Ground state of 24 particles with the Yukawa repulsion exp(−3r)/r in a 2D harmonic trap

24 identical classical particles move in 2 dimensions, each with the energy U = ρ²/2 at distance ρ from the centre. Each of the 276 pairs adds v = exp(−3r)/r, with r the straight-line distance. Enclose the lowest energy E₀ over all configurations.

Bounds are rounded outwards (lower ones down, upper ones up). Gaps come from the printed bounds.

The tangent in r² at r = 1.32 gives v ≥ 0.050257 − 0.020556r² (rounded outwards). As Σ_pairs r² ≤ 24 Σρ², each particle is left with U − 0.493344ρ² ≥ 0, and E₀ ≥ 13.8. A regular 24-gon at ρ = 1.51 has the distances 0.394, 0.782, 1.156, 1.51, 1.838, 2.135, 2.396, 2.615, 2.79, 2.917, 2.994, 3.02. Unrounded, they give v = 0.778, 0.123, 0.0270, 0.00714, 0.00219, 0.000773, 0.000315, 0.000150, 8.30×10⁻⁵, 5.43×10⁻⁵, 4.19×10⁻⁵, 3.85×10⁻⁵, with U = 1.1401, so E₀ ≤ 49.9.

The best of 600 numerical descents (3 mirror lines), with its particles grouped by ρ, and with distances and energies from the unrounded positions:
particles | ρ | azimuths φ (°) | nearest r | ΣU | Σv within
3 | 0.362 | 60 180 300 | 0.627 | 0.196 | 0.731
3 | 0.797 | 0 120 240 | 0.633 | 0.952 | 0.035
6 | 0.983 | 40 80 160 200 280 320 | 0.633 | 2.897 | 0.673
12 | 1.48 to 1.6 | 0 28 60 92 120 148 180 212 240 268 300 332 | 0.67 to 0.73 | 14.655 | 1.407
Pairs between rows add 1.174 (1 with 2), 1.585 (1 with 3), 0.299 (1 with 4), 1.601 (2 with 3), 1.003 (2 with 4), 2.667 (3 with 4). The total, verified and rounded up, gives E₀ ≤ 29.875.

Let K(x, x′) = Σ_m K_m(ρ, ρ′) cos m(φ − φ′). If each K_m is a positive semidefinite form in a few functions of ρ, then Σ_ij K, with i = j included, is a sum of squares. Subtracting it and sharing the one-body terms among the pairs gives E₀ ≥ 276 min [v − 2K(x, x′) + W(x) + W(x′)] with W = [U − K(x, x)]/23. With functions adapted to the trial configuration above, a semidefinite program picks K at sampled positions, and the minimum is then bounded rigorously on small cells, and far out by the growth of U. Its dual, the relaxed optimum, is a pair distribution that no configuration need have. The table gives its (uncertified) particle count and mean ρ in zones cut midway between the rows above, omitting zones with under 0.01 and merging neighbours whose means nearly coincide. Gaps are relative to 24a|v′(a)| = 15.5, with a = 0.650 the median nearest distance.
functions for m = 0, 1, … | relaxed optimum | lower bound | gap | seconds
4 2 1 1 1 | 0.38 at 0.37, 18.34 at 0.81, 0.96 at 1.13, 4.32 at 1.65 | 19.8 | 65% | 7.0
5 3 2 2 2 1 1 | 8.05 at 0.56, 4.72 at 1.13, 11.23 at 1.43 | 25.63 | 27% | 5.2
6 5 4 3 3 3 2 2 1 1 1 | 1.8 at 0.3, 5.78 at 0.68, 4.76 at 1.09, 11.66 at 1.52 | 29.008 | 5.6% | 8.2
8 6 6 6 5 5 4 4 3 3 2 2 2 1 1 1 | 3.35 at 0.38, 8.39 at 0.93, 12.26 at 1.55 | 29.735 | 0.90% | 14
10 9 8 8 7 7 6 6 6 5 5 4 4 4 3 3 2 2 2 1 1 1 1 | 2.99 at 0.36, 2.5 at 0.79, 6.08 at 0.96, 12.43 at 1.55 | 29.785 | 0.58% | 28

A harmonic costs nothing on a thin ring where its own sum vanishes. On the trial's largest row, the unrounded angles give Σ_ij cos m(φ − φ′) = 0, 0, 0.35, 0, 0, 0.01, 0, 0, 3.05, 0, 0, 133.18, 0, 0 for m = 1 to 14. Of the best kernel's gap of 0.090 (with shares from unrounded values), 19% is the trial's Σ_ij K, led by m = 9 (7%), m = 3 (5%) and m = 0 (4%). Passing from sampled positions to whole cells loses 48%, and the rest is pairs above the minimum.

The number n of particles with ρ < 1.25 is 12 in the trial and 11.57 in the best kernel's relaxed optimum. Once n is fixed, pairs with two, one or no particles there can have separate minima. For n = 12 a new kernel gives 66 × 0.108485 + 144 × 0.107972 + 66 × 0.107522 ≥ 29.804. One more kernel is made for n = 0 to 11 together and one for n = 13 to 24 together (77 s in all), and each n takes the best bound from any kernel, the earlier ones included:
n | E, at least
0 to 9 | 29.878
10 | 29.846
11 | 29.814
12 | 29.804
13 | 29.825
14 | 29.853
15 to 24 | 29.881
Bounds above 29.875 rule out all but n = 10 to 14 for a ground state. In all, 29.804 ≤ E₀ ≤ 29.875, a gap of 0.46% against the tangent's 104%.